Bosons in a Landau level at ν = 6 with V₀, V₂, V₄ and V₆ repulsion: bounds in the thermodynamic limit

Bosons are restricted to a Landau level of the infinite plane, at filling ν = 6. Pairs of relative angular momentum m have the energies V₀ = 1, V₂ = 1, V₄ = 1 and V₆ = 1, and the others none. The magnetic length is 1. Bound e, the least energy per particle of a translation-invariant state.

Bounds are rounded outwards (lower ones down, upper ones up). Gaps come from the printed numbers.

Uncorrelated bosons have e₀ = 2ν Σ V_m = 48. A condensate with one vortex per cell has e = ν Σ_G u(G) over the reciprocal lattice, with u = Σ V_m L_m(G²) exp(−G²/2) = (4 − 12 G² + 11 G⁴ − 4 G⁶ + (2/3) G⁸ − (1/20) G¹⁰ + (1/720) G¹²) exp(−G²/2). Averaged over translations, these bound e from above. Each u is taken at the unrounded G, and r collects the further shells and the rounding.
Triangular, G ≈ 0, 2.69, 4.67, 5.39: 6·[4 + 6·0.345 + 6·0.315 + 6·0.0921 + r] ≤ 51.07, with r ≈ −0.002.
Square, G ≈ 0, 2.51, 3.54, 5.01: 6·[4 + 4·0.239 + 4·0.146 + 4·0.202 + r] ≤ 40.54, with r ≈ 0.408.
Rectangular of aspect 5 (the best of 32 further shapes), G ≈ 0, 1.12, 2.24, 3.36: 6·[4 + 2·(−0.0723) + 2·0.0931 + 2·0.178 + r] ≤ 33.05, with r ≈ 1.11.

The pair projector on m has the Fourier transform 4π L_m(q²) exp(−q²/2), with Laguerre's L_m. A positive-definite interaction costs at least its Hartree energy less its self-energy, which for that projector is ν − (−1)^m per particle. Pairs with odd m don't occur, so their energies can be changed freely, and the others can be lowered. So use any pair energies w_m with w_m ≤ V_m for even m and P(x) = Σ w_m L_m(x) ≥ 0 for x = q² ≥ 0. Then e ≥ 5 Σ_even w_m + 7 Σ_odd w_m.
With w₀, …, w₃ = 1, 0.23, 0.73, 0, Σ w_m L_m(x) = 1.96 − 1.69 x + 0.73 x²/2!. An exact root count shows P ≥ 0, with a local minimum of 0.0038 at q ≈ 1.52. So e ≥ 5·1.73 + 7·0.23 ≥ 10.26.
With w₀, …, w₉ = 1, 0.45, 0.78, 0.23, 0.42, 0.08, 0.49, 0.23, 0, −0.02, Σ w_m L_m(x) = 3.66 − 9.15 x + 16.25 x²/2! − 18.88 x³/3! + 13.7 x⁴/4! − 5.33 x⁵/5! + 0.42 x⁶/6! + 0.49 x⁷/7! − 0.18 x⁸/8! + 0.02 x⁹/9!. An exact root count shows P ≥ 0, with local minima of 0.0034 at q ≈ 1.04, 0.025 at q ≈ 2.02, 0.77 at q ≈ 3.43 and 10287 at q ≈ 5.72. So e ≥ 5·2.69 + 7·0.97 ≥ 20.24.

The table gives the best such bound, with w_m to six places, as more m are used, so its rows are separate certificates that can beat the more coarsely rounded working above. It also describes the dual optimum (uncertified): the rings where P = 0, which carry all its structure factor, and its pairs per particle in each channel, which would be 12 without correlations.
m ≤ | e ≥ | gap | first rings, q | pairs, m = 0, 2, … | time
1 | 5.00 | 188% | – | 5.00 | 80 ms
3 | 10.27 | 152% | 1.52 | 10.3, 0 | 0.4 s
5 | 14.79 | 122% | 1.24, 2.59 | 14.8, 0, 0 | 0.3 s
7 | 19.12 | 93% | 1.08, 2.10, 3.64 | 19.1, 0, 0, 0 | 0.3 s
9 | 20.37 | 85% | 1.04, 2.02, 3.43 | 20.4, 0, 0, 0 | 0.4 s
13 | 20.41 | 85% | 1.04, 2.02, 3.42 | 20.4, 0, 0, 0 | 0.4 s
21 | 20.41 | 85% | 1.04, 2.02, 3.42 | 20.4, 0, 0, 0 | 0.5 s
33 | 20.52 | 84% | 1.04, 2.01, 3.17 | 20.5, 0, 0, 0 | 0.8 s
So 20.52 ≤ e ≤ 33.05, with the lower bound from the row m ≤ 33, whose own certificate isn't printed. Gaps are shares of e₀ − 33.05 = 14.95, and include the trial state's error.

Other fillings, with m ≤ 21:
ν | e ≥ | e ≤ | best state tried
2/3 | 1.40 | 3.68 | rectangular of aspect 5
3/2 | 4.22 | 8.27 | rectangular of aspect 5
3 | 9.51 | 16.53 | rectangular of aspect 5
20 | 74.75 | 110.17 | rectangular of aspect 5